Proving Temple's hypothesis for ¹Σ⁺, ³Σ⁺ and ³Π in two electrons on three charges 5/4 (line with spacings R and 3R/2, R = 1.25 bohr)

Two electrons move in the continuum around fixed point charges: X(1), X(2) and X(3) lie on a line in that order, with spacings R and 3R/2, where R = 1.25. In atomic units Ĥ = h₁ + h₂ + 1/r₁₂, with h = −∇²/2 − (5/4)/r_X(1) − (5/4)/r_X(2) − (5/4)/r_X(3). Energies omit the Coulomb energy among the centres, (25/16)/1.25 + (25/16)/1.875 + (25/16)/3.125 ≈ 2.583. The point group is C∞v, of whose rotations about the z axis only multiples of 45° are used to sort the states. In each of the sectors ¹Σ⁺ (totally symmetric), ³Σ⁺ and ³Π (transforming like x), the levels are E₀ ≤ E₁ ≤ …, with each multiplet counted once. How much repulsion must a bound on E₁ keep for Temple's inequality to bound E₀?

Bounds are rounded outwards (lower ones and ρ down, upper ones up). Gaps and widths come from the printed numbers, and the gaps are rounded up.

For a normalized ψ of K symmetrized correlated Gaussians, λ = ⟨Ĥ⟩ is an upper bound and r = (Ĥ − λ)ψ is the residual. If λ < ρ ≤ E₁, then (Ĥ − E₀)(Ĥ − ρ) ≥ 0, which gives Temple's E₀ ≥ λ − ‖r‖²/(ρ − λ). Even with half its kinetic energy, h is certified to stay above −3.5. So with T the electrons' kinetic energy and any s > 0, Ĥ + c ≥ (T + s)/2 for c = 7 + s/2. Dividing the product by Ĥ + c discounts the residual's short wavelengths, and gives the weighted bound E₀ ≥ λ − μ(ρ + c)/(ρ − λ) for a certified μ ≥ 2⟨r|(T + s)⁻¹|r⟩. Both norms are rounded up far enough to cover the rounding of λ.

The states of h below −0.335 are counted by the eigenvalues above 1 of its Birman–Schwinger kernel. Expanding that in 1518 Sturmians, with a bound on the rest, shows that eigenvalue number 31 is at most 0.969, so there are only 30: 10×σ + 6×π + 3×δ + φ. Gaussian orbitals |i⟩ approximate those, and 5×σ + 3×π + δ more, marked °, allow for correlation. Bounds on their residuals prove h ≥ Σ eᵢ|i⟩⟨i| − 0.335(1 − P), where P projects on all 43. These are the main ones used below, with their radius about the centre of charge, their mean inverse distance from each kind of centre (which shows where they sit) and their e:

orbital | √⟨r²⟩ | ⟨1/r_X(1)⟩ | ⟨1/r_X(2)⟩ | ⟨1/r_X(3)⟩ | e
1σ | 1.26 | 1.02 | 1.32 | 0.51 | −2.4751
2σ | 1.85 | 0.68 | 0.62 | 1.09 | −1.8261
3σ | 2.16 | 0.79 | 0.84 | 0.67 | −1.2739
1π | 2.21 | 0.50 | 0.58 | 0.42 | −1.1666
4σ | 3.0 | 0.44 | 0.43 | 0.39 | −0.9083
2π | 3.1 | 0.39 | 0.39 | 0.41 | −0.7806
5σ | 4.0 | 0.32 | 0.32 | 0.39 | −0.7419
3π | 4.7 | 0.28 | 0.31 | 0.25 | −0.5981
6σ | 4.8 | 0.31 | 0.35 | 0.28 | −0.5894
4π | 4.8 | 0.26 | 0.25 | 0.26 | −0.4624
9σ | 7.0 | 0.19 | 0.19 | 0.21 | −0.4155
10σ | 8.2 | 0.18 | 0.20 | 0.17 | −0.3513
8π° | 3.8 | 0.59 | 0.52 | 0.45 | −0.1582
13σ° | 3.8 | 0.68 | 0.51 | 0.77 | −0.0986
14σ° | 3.9 | 0.76 | 1.30 | 0.51 | 0.0036

Without repulsion a configuration has its bare energy, the sum of its e. A state with an electron outside P is only known to lie above −2.4751 − 0.335 = −2.8101, a ceiling on every bound from these orbitals. Bazley's projection restores part of the repulsion: by Cauchy–Schwarz, 1/r₁₂ is at least the operator that is (Q r₁₂ Q)⁻¹ on a set Q of configurations and 0 elsewhere, so that replacement lowers every level. A bound is set either by an eigenvalue of the matrix inside Q or by something left outside. Q starts from the lowest two configurations. Each later step adds the lowest one outside if that holds the bound down, and otherwise the one that gains most at that step. The first few give a certificate: with their bare energies D on a diagonal and a rounded matrix M ≥ Q r₁₂ Q, completing squares in D + M⁻¹ − x leaves as many negative ones as there are eigenvalues below x. That is done with the exact M⁻¹ and shown rounded, without terms under 0.0005, and rounding M and x can leave it a little below the table's row for the same configurations. The conclusions use each table's last row, and not these short certificates. Each table also shows how far below λ the two bounds on E₀ fall with that ρ, rounded up.

¹Σ⁺ has 15·16/2 (σ⊗σ) + 9·10/2 (π⊗π) + 4·5/2 (δ⊗δ) + 1·2/2 (φ⊗φ) = 176 configurations. With K = 256 (39 s), λ = −4.1732717, ‖r‖² = 0.0358, s = 1, c = 7.5 and μ = 4.85×10⁻⁶.

added to Q | its bare energy | ρ set by | ρ | ρ − λ | Temple gap | weighted gap
nothing |  | 1σ 2σ | −4.302 | −0.1287283 | no bound | no bound
(1σ)² | −2.4751 − 2.4751 = −4.9502 | Q's matrix | −4.279 | −0.1057283 | no bound | no bound
1σ 2σ | −2.4751 − 1.8261 = −4.3012 | Q's matrix | −3.753 | 0.4202717 | 0.0852 | 0.0000433
1σ 5σ | −2.4751 − 0.7419 = −3.2170 | 1σ 3σ | −3.749 | 0.4242717 | 0.0844 | 0.0000429
1σ 3σ | −2.4751 − 1.2739 = −3.7490 | Q's matrix | −3.744 | 0.4292717 | 0.0834 | 0.0000425
1σ 13σ° | −2.4751 − 0.0986 = −2.5737 | Q's matrix | −3.738 | 0.4352717 | 0.0823 | 0.0000420
1σ 9σ | −2.4751 − 0.4155 = −2.8906 | Q's matrix | −3.733 | 0.4402717 | 0.0814 | 0.0000415
all 176 |  | Q's matrix | −3.693 | 0.4802717 | 0.0746 | 0.0000385

In this order it takes two configurations to lift ρ above λ. For the first three, with x = −3.745:

rows of M | rows of M⁻¹, to four decimals | diagonal of D + M⁻¹ − x
1.491  −0.221  −0.063 | 0.6839  0.0837  0.0193 | −0.5213
−0.221  1.898  −0.403 | 0.0837  0.5487  0.0568 | −0.0075
−0.063  −0.403  3.986 | 0.0193  0.0568  0.2569 | 0.7849

The quadratic form is about 0.785(v₃ + 0.025v₁ + 0.072v₂)² − 0.522(v₁ − 0.158v₂)² + 0.0014v₂². Outside Q nothing is below 1σ 3σ at −3.7490, so E₁ ≥ −3.749.

³Σ⁺ has 15·14/2 (σ⊗σ) + 9·8/2 (π⊗π) + 4·3/2 (δ⊗δ) = 147 configurations. With K = 256 (45 s), λ = −3.8581230, ‖r‖² = 0.0343, s = 2, c = 8 and μ = 3.62×10⁻⁶.

added to Q | its bare energy | ρ set by | ρ | ρ − λ | Temple gap | weighted gap
nothing |  | 1σ 3σ | −3.749 | 0.1091230 | 0.315 | 0.0001411
1σ 2σ | −2.4751 − 1.8261 = −4.3012 | 1σ 3σ | −3.749 | 0.1091230 | 0.315 | 0.0001411
1σ 3σ | −2.4751 − 1.2739 = −3.7490 | 1σ 4σ | −3.384 | 0.4741230 | 0.0724 | 0.0000353
1σ 4σ | −2.4751 − 0.9083 = −3.3834 | Q's matrix | −3.311 | 0.5471230 | 0.0627 | 0.0000311
1σ 6σ | −2.4751 − 0.5894 = −3.0645 | Q's matrix | −3.305 | 0.5531230 | 0.0621 | 0.0000308
1σ 14σ° | −2.4751 + 0.0036 = −2.4715 | Q's matrix | −3.301 | 0.5571230 | 0.0616 | 0.0000306
1σ 10σ | −2.4751 − 0.3513 = −2.8264 | Q's matrix | −3.298 | 0.5601230 | 0.0613 | 0.0000304
all 147 |  | Q's matrix | −3.275 | 0.5831230 | 0.0589 | 0.0000294

Dropping the repulsion already gives ρ > λ. For the first three, with x = −3.314:

rows of M | rows of M⁻¹, to four decimals | diagonal of D + M⁻¹ − x
2.49  −0.24  −0.06 | 0.4059  0.0424  0.0099 | −0.5813
−0.24  2.33  −0.14 | 0.0424  0.4348  0.0207 | −0.0002
−0.06  −0.14  3.06 | 0.0099  0.0207  0.3279 | 0.2585

The quadratic form is about −0.581(v₁ − 0.073v₂ − 0.017v₃)² + 0.259(v₃ + 0.083v₂)² + 0.0011v₂². Outside Q nothing is below 1σ 5σ at −3.2170, so E₁ ≥ −3.314, against the table's −3.311.

³Π has 15·9 (σ⊗π) + 9·4 (π⊗δ) + 4·1 (δ⊗φ) = 175 configurations. With K = 256 (59 s), λ = −3.200336, ‖r‖² = 0.0332, s = 2, c = 8 and μ = 1.86×10⁻⁵. This ψ also reaches ³Φ, which Bazley's bound puts above −2.8101.

added to Q | its bare energy | ρ set by | ρ | ρ − λ | Temple gap | weighted gap
nothing |  | 1σ 2π | −3.256 | −0.055664 | no bound | no bound
1σ 1π | −2.4751 − 1.1666 = −3.6417 | Q's matrix | −3.235 | −0.034664 | no bound | no bound
1σ 2π | −2.4751 − 0.7806 = −3.2557 | 1σ 3π | −3.074 | 0.126336 | 0.263 | 0.000726
1σ 3π | −2.4751 − 0.5981 = −3.0732 | 2σ 1π | −2.993 | 0.207336 | 0.161 | 0.000450
2σ 1π | −1.8261 − 1.1666 = −2.9927 | Q's matrix | −2.939 | 0.261336 | 0.128 | 0.000361
1σ 8π° | −2.4751 − 0.1582 = −2.6333 | 1σ 4π | −2.938 | 0.262336 | 0.127 | 0.000359
1σ 4π | −2.4751 − 0.4624 = −2.9375 | Q's matrix | −2.936 | 0.264336 | 0.126 | 0.000357
all 175 |  | Q's matrix | −2.926 | 0.274336 | 0.122 | 0.000345

In this order it takes two configurations to lift ρ above λ. For the first three, with x = −2.941:

rows of M | rows of M⁻¹, to four decimals | diagonal of D + M⁻¹ − x
2.47  −0.19  −0.56 | 0.4182  0.0226  0.0513 | −0.2825
−0.19  3.20  0.14 | 0.0226  0.3141  −0.0070 | −0.0006
−0.56  0.14  4.50 | 0.0513  −0.0070  0.2288 | 0.0966

The quadratic form is about −0.282(v₁ − 0.080v₂ − 0.182v₃)² + 0.106(v₃ − 0.027v₂)² + 0.0012v₂². Outside Q nothing is below 2σ 1π at −2.9927, so E₁ ≥ −2.9927.

Below, E₀ is enclosed by λ and the smallest gap. Separate Ritz calculations bound E₁ from above. The width of E₀'s enclosure is given relative to the ionization energy (the ion's ground energy, from a separate trial function, less this level's upper bound: −2.474 + 4.173 = 1.699 for ¹Σ⁺, −2.474 + 3.858 = 1.384 for ³Σ⁺, −2.474 + 3.200 = 0.726 for ³Π).

sector | leading configurations of E₀ → E₁ (uncertified) | E₀ | width | E₁ | E₁ − E₀
¹Σ⁺ | (1σ)² (90%) → 1σ 2σ (86%) | [−4.1733102, −4.1732717] | 0.0023% | [−3.693, −3.668] | [0.480, 0.506]
³Σ⁺ | 1σ 2σ (98%) → 1σ 3σ (94%) | [−3.8581524, −3.8581230] | 0.0021% | [−3.275, −3.265] | [0.583, 0.594]
³Π | 1σ 1π (94%) → 1σ 2π (88%) | [−3.200681, −3.200336] | 0.048% | [−2.926, −2.918] | [0.274, 0.283]

The second Ritz value of ψ's Gaussians, −3.261 in ³Σ⁺ and −2.914 in ³Π, is above E₁ and would be a false ρ. The lowest triplet is ³Σ⁺, as the same methods give ³Π ≥ −3.200681, ³Δ ≥ −2.8515 and at least −2.8101 in every other sector.